Hydrogen in a hard sphere with a field gradient

In atomic units and without spin, H = ½p² − 1/r − 0.04(2z² − x² − y²) in the continuum ball r < 4, with ψ = 0 at its wall. Enclose E, the lowest level with L_z = 1 and odd parity in z. Levels are counted within that sector.

Bounds are rounded outwards (lower ones and floors down, upper ones up). Gaps come from the printed numbers.

Split off U = −0.04(2z² − x² − y²), which is at least −1.28 in the ball. The rest separates, and local energies bound its first levels:
level | orbital | at least | with U = −1.28
1 | 3d | 0.6213 | −0.6587
2 | 5g | 1.7299 | 0.4499
3 | 4d | 2.0684 | 0.7884
4 | 7i | 3.1156 | 1.8356

Try f = r²(4 − r)Y(2, 1), where Y(ℓ, m) are normalized spherical harmonics with Condon–Shortley signs.
  (2z² − x² − y²)Y(2, 1) = r²[(2/7)Y(2, 1) + (2√6/7)Y(4, 1)], and ⟨r²⟩ = 448/55.
With ⟨½p²⟩ = 9/8 and ⟨1/r⟩ = 3/8, ⟨H⟩ ≈ 1.125 − 0.375 − 0.093091, so E ≤ 0.6570, and the variance is 0.5956. Temple's bound E ≥ ⟨H⟩ − variance/(ρ − ⟨H⟩) needs a floor ρ under level 2 but above ⟨H⟩, and 0.4499 is too low.

To raise it, replace U by sU − 1.28(1 − s), so that every level rises with s. A floor ρ for one level then stays valid at larger s. There, each negative root of (H − ρ)v = μ(H − ρ)²v in a basis gives a floor ρ + 1/μ for one of the levels below (Lehmann). With 56 polynomials, and each s chosen beforehand from their Ritz values:
s | floor used | new floors, from level 1 | seconds, given the matrices
0.8 | 1.8356 for level 4 | 0.2792, 1.3273, 1.7727 | 0.002
1 | 1.7727 for level 3 | 0.5048, 1.5401 | 0.002
With ρ = 1.5401 as the floor for level 2, the single function f gives E ≥ 0.65691 − 0.5956/0.8832 ≥ −0.02. Four orthogonal functions, each normalized, do better:
function | row of H | row of H² | coefficient
r²(4 − r)Y(2, 1) | 0.65691, 0.46389, −0.24274, 0 | 1.02712, 2.93127, −0.71789, −0.43210 | 100
r²(4 − r)(r − 14/5)Y(2, 1) | 0.46389, 2.47105, −0.15059, −0.18613 | 2.93127, 12.87356, −1.06216, −1.91106 | −23
r⁴(4 − r)Y(4, 1) | −0.24274, −0.15059, 1.93487, 1.10123 | −0.71789, −1.06216, 7.27820, 16.03093 | 11
r⁴(4 − r)(r − 22/7)Y(4, 1) | 0, −0.18613, 1.10123, 5.06842 | −0.43210, −1.91106, 16.03093, 58.73190 | −3
That mixture has ⟨H⟩ ≈ 5465.92992/10659 ≈ 0.51280, ⟨H²⟩ ≈ 2902.30784/10659 ≈ 0.27229 and variance 0.00933, so 0.5037 ≤ E ≤ 0.5128.

Lehmann's lower bound is Temple's for the best mixture. Here it and Ritz's upper bound use polynomials in r, x, y and z that vanish at the wall, and Δ ≈ 1.04 is the distance to level 2.
degree | functions | Lehmann from 1.5401 | Ritz | gap/Δ | seconds, given the matrices
3 | 1 | −0.02 | 0.66 | 0.65 | 0.002
4 | 2 | 0.500 | 0.546 | 0.044 | 0.002
5 | 4 | 0.503 | 0.517 | 0.013 | 0.002
6 | 6 | 0.5048 | 0.5060 | 0.0012 | 0.003
7 | 9 | 0.50486 | 0.50521 | 3.4e-4 | 0.003
9 | 16 | 0.5048831 | 0.5048876 | 4.3e-6 | 0.003
11 | 25 | 0.50488419 | 0.50488433 | 1.3e-7 | 0.003
The first floor, 0.4499, is below E itself.

The best function has ⟨2z² − x² − y²⟩ ≈ 4.03 (f has 2.33), and its largest weights are 0.9625 on Y(2, 1), 0.0370 on Y(4, 1), 4.3e-4 on Y(6, 1) and 2.2e-6 on Y(8, 1) (uncertified).

Scaling the applied field:
factor | steps in s | level 2's floor before | after | lower | upper
0.1 | 1 | 1.6019 | 1.7147 | 0.613420 | 0.613421
0.3 | 1 | 1.3459 | 1.6647 | 0.595236 | 0.595237
0.7 | 1 | 0.8339 | 1.6041 | 0.548978 | 0.548980
1 | 2 | 0.4499 | 1.5401 | 0.504884 | 0.504885
1.3 | 2 | 0.0659 | 1.4730 | 0.452023 | 0.452024